Temple and Schur bounds for Cu₄ as a centred triangle

All 4 sites are Cu²⁺ (s = 1/2). H = Σ J Sᵢ·Sⱼ over 6 bonds (model values, cm⁻¹):
J = 30 on 1–3, 1–4
J = 25 on 1–2
J = −11 on 3–4
J = −10 on 2–3, 2–4
Bound E(S), the lowest energy of total spin S, and find the ground state's spin.

Bounds are rounded outwards (lower ones down, upper ones up), and the squared elements w and the terms of Schur's sum are rounded up. Errors and differences come from the printed numbers.

With S(…) summing spins, H is H₀ = −11 S₃·S₄ − 10 S₂·S(3,4) + 30 S₁·S(2,3,4) plus V = −5 S₁·S₂. If S(3,4) and S(2,3,4) have spins a and b, H₀ has Kambe's levels ε = −0.5 a(a+1) − 20 b(b+1) + 15 S(S+1) + 0.75. Also −5 S₁·S₂ ≥ −5×(1/2)×(1/2) = −1.25.

By Weyl, a sector's nth level is at least its nth ε − 1.25; ρ is this bound for n = 2. Its first Kambe state has ⟨H⟩ = η ≥ E, where each bond of V adds J × projection factors × the dot product of the groups it joins. V's squared elements w to other states follow from 6j symbols, and only nonzero ones are listed. Temple gives E ≥ η − Σw/(ρ − η) if η < ρ. The Schur complement gives E ≥ L if L < ρ and Σ w/(ε − 1.25 − L) ≤ η − L.

S = 1, 3 multiplets: (a, b) = (1, 3/2) at ε = −45.25, (1, 1/2) at 14.75, (0, 1/2) at 15.75.
  η = −45.25 − 5×(1/3)×(−5/4) = −259/6, between −43.16667 and −43.16666, and ρ = 13.5.
  To (1, 1/2) at 14.75: w = 5²×2/9 < 5.556
  Temple: E ≥ −43.16667 − 5.556/56.66666 ≥ −43.2648.
  Schur: L = −43.2646 works, as 5.556/56.7646 ≤ 0.09788 ≤ 0.09793.

S = 0, 2 multiplets: (a, b) = (1, 1/2) at ε = −15.25, (0, 1/2) at −14.25.
  η = −15.25 − 5×(−1/3)×(−3/4) = −16.5, and ρ = −15.5.
  Every w vanishes, so E = η.

Diagonalization certifies −43.261750 ≤ E(1) ≤ −43.261749. Errors from that upper end, relative to η − E ≈ −43.16666 + 43.261749 = 0.095089, with Schur and Ritz keeping the lowest Kambe states exactly:
  Weyl: ≥ −46.5 (3405%)
  Temple: ≥ −43.2648 (3.2%)
  1 state: ≥ −43.2646 (3.0%), ≤ −43.16666 (100%)
  2 states: ≥ −43.261750 (<0.01%), ≤ −43.261749 (<0.01%)
With the true second level, about 14.50, in place of ρ, Temple's formula would give −43.16666 − 5.556/57.66666 ≈ −43.2630, an error of 1.3%.

For other spins Weyl gives E(2) ≥ 13.5 from (1, 3/2). So S = 1 is lowest, by between −16.5 + 43.261749 = 26.761749 and −16.5 + 43.26175 = 26.76175 cm⁻¹.